The best order of 6 unequal parallel dipoles in a linear harmonic trap

6 classical particles move on the x axis: 2 of kind A (moment q = 2, trap energy x²), 3 of kind B (moment q = 4, trap energy 2x²) and 1 of kind C (moment q = 9, trap energy 4.5x²). A pair at distance r adds qq′/r³. Find the order in the ground state, and enclose its energy E₀.

Bounds, including the cost of other orders, are rounded outwards (lower ones down, upper ones up), and the closest rival's energy down and its slack up. Percentages come from the printed bounds.

Clusters first. Write each trap energy as kx²/2. The k total 25, so Lagrange's identity bounds the trap energy below by Σ_pairs kk′r²/50, and each pair can be minimized alone.
pair | number | energy | best r | minimum
AA | 1 | (2/25)r² + 4/r³ | 2.371 | 0.7498
AB | 6 | (4/25)r² + 8/r³ | 2.371 | 1.4997
AC | 2 | (9/25)r² + 18/r³ | 2.371 | 3.3742
BB | 3 | (8/25)r² + 16/r³ | 2.371 | 2.9993
BC | 3 | (18/25)r² + 36/r³ | 2.371 | 6.7485
So E₀ ≥ 45.73. The sum of a triple's three such pair energies has the minimum (certified as below) ABA 4.602 (×3), ACA 8.461 (×1), ABB 7.567 (×6), ACB 13.455 (×6), BBB 11.881 (×1), BCB 19.986 (×3). Each pair lies in 4 triples, and dividing the total by 4 gives E₀ ≥ 55.05. The 15 clusters of 4, divided by 6, give 65.72. The 6 clusters of 5, divided by 4, give 74.96.

In a fixed order each pair energy is convex in x′ − x, so it lies above its tangent at trial positions, a constant force 3qq′/r⁴. The particles then decouple. With G the net force on one from the others, minimizing kx²/2 − Gx gives E ≥ E_trial − Σ (kx − G)²/(2k) for that whole order. Take ABBCBA at −3.72, −2.35, −1.01, 0.55, 2.2, 3.58. For each later particle, a row gives the distance, the pair energy and the force on that particle.
A₁ | 1.37, 3.111, 6.813 | 2.71, 0.402, 0.445 | 4.27, 0.231, 0.162 | 5.92, 0.039, 0.02 | 7.3, 0.01, 0.004
B₂ | 1.34, 6.65, 14.888 | 2.9, 1.476, 1.527 | 4.55, 0.17, 0.112 | 5.93, 0.038, 0.019
B₃ | 1.56, 9.483, 18.236 | 3.21, 0.484, 0.452 | 4.59, 0.083, 0.054
C₄ | 1.65, 8.014, 14.571 | 3.03, 0.647, 0.641
B₅ | 1.38, 3.044, 6.618
particle | G | kx | slack
A₁ | −7.444 | −7.44 | 4.0×10⁻⁶
B₂ | −9.733 | −9.4 | 0.014
B₃ | −3.409 | −4.04 | 0.050
C₄ | 4.713 | 4.95 | 0.0031
B₅ | 8.537 | 8.8 | 0.0086
A₆ | 7.336 | 7.16 | 0.0077
The rows' pair energies sum to 3.793 + 8.334 + 10.05 + 8.661 + 3.044, and the trap adds 50.781. The minimum for ABBCBA is therefore in [84.579, 84.663].

trial for ABBCBA | lower | upper | gap/E₀
equal spacing 1.5 from −3.85, matched to the equilibrium | 61 | 87 | 31%
equilibrium rounded to 0.1 | 77.6 | 85.0 | 8.7%
equilibrium rounded to 0.01 | 84.579 | 84.663 | 0.099%
equilibrium rounded to 0.001 | 84.65961 | 84.65976 | 0.00018%
Measured from the final upper bound, the cluster bounds leave 46%, 35%, 22% and 11%.

The closest rival, AABCBB, taken at −3.89, −2.73, −1.53, 0.05, 1.64, 3.09, has the unbalanced forces 0.119, −0.477, 0.557, −0.154, 0.046, −0.101, so it can't go below its energy less its slack, 86.170 − 0.103 = 86.067. Certifying all 30 orders (up to reflection) at their equilibria, in interval arithmetic, took 0.04 s. The table has the lowest 14 and the highest two.
rank | order | spacings | E, at least
1 | ABBCBA | 1.37, 1.35, 1.55, 1.65, 1.39 | 84.65974
2 | AABCBB | 1.15, 1.21, 1.58, 1.59, 1.45 | 86.16
3 | ABBCAB | 1.37, 1.34, 1.55, 1.41, 1.24 | 87.25
4 | ABACBB | 1.36, 1.15, 1.35, 1.58, 1.44 | 87.61
5 | ABCBAB | 1.39, 1.64, 1.54, 1.14, 1.21 | 87.72
6 | AACBBB | 1.18, 1.49, 1.54, 1.30, 1.43 | 87.73
7 | AABBCB | 1.14, 1.19, 1.29, 1.53, 1.77 | 88.51
8 | ABCABB | 1.38, 1.64, 1.32, 1.11, 1.42 | 88.62
9 | ABBBCA | 1.36, 1.33, 1.27, 1.54, 1.70 | 88.78
10 | BABCAB | 1.21, 1.14, 1.54, 1.41, 1.24 | 90.34
11 | ABABCB | 1.35, 1.13, 1.09, 1.52, 1.76 | 90.45
12 | ABBACB | 1.36, 1.32, 1.08, 1.31, 1.76 | 90.69
13 | BAACBB | 1.20, 0.96, 1.33, 1.58, 1.44 | 90.97
14 | BACABB | 1.23, 1.40, 1.32, 1.11, 1.42 | 91.26
29 | BBBAAC | 1.40, 1.26, 1.04, 0.89, 1.31 | 102.87
30 | BBAABC | 1.39, 1.06, 0.88, 1.04, 1.53 | 103.52
The first equilibrium's energy is at most 84.65975. So 84.65974 ≤ E₀ ≤ 84.65975, and the ground state is ABBCBA. Any inequivalent order costs at least 1.5 more, about 1.8% of E₀.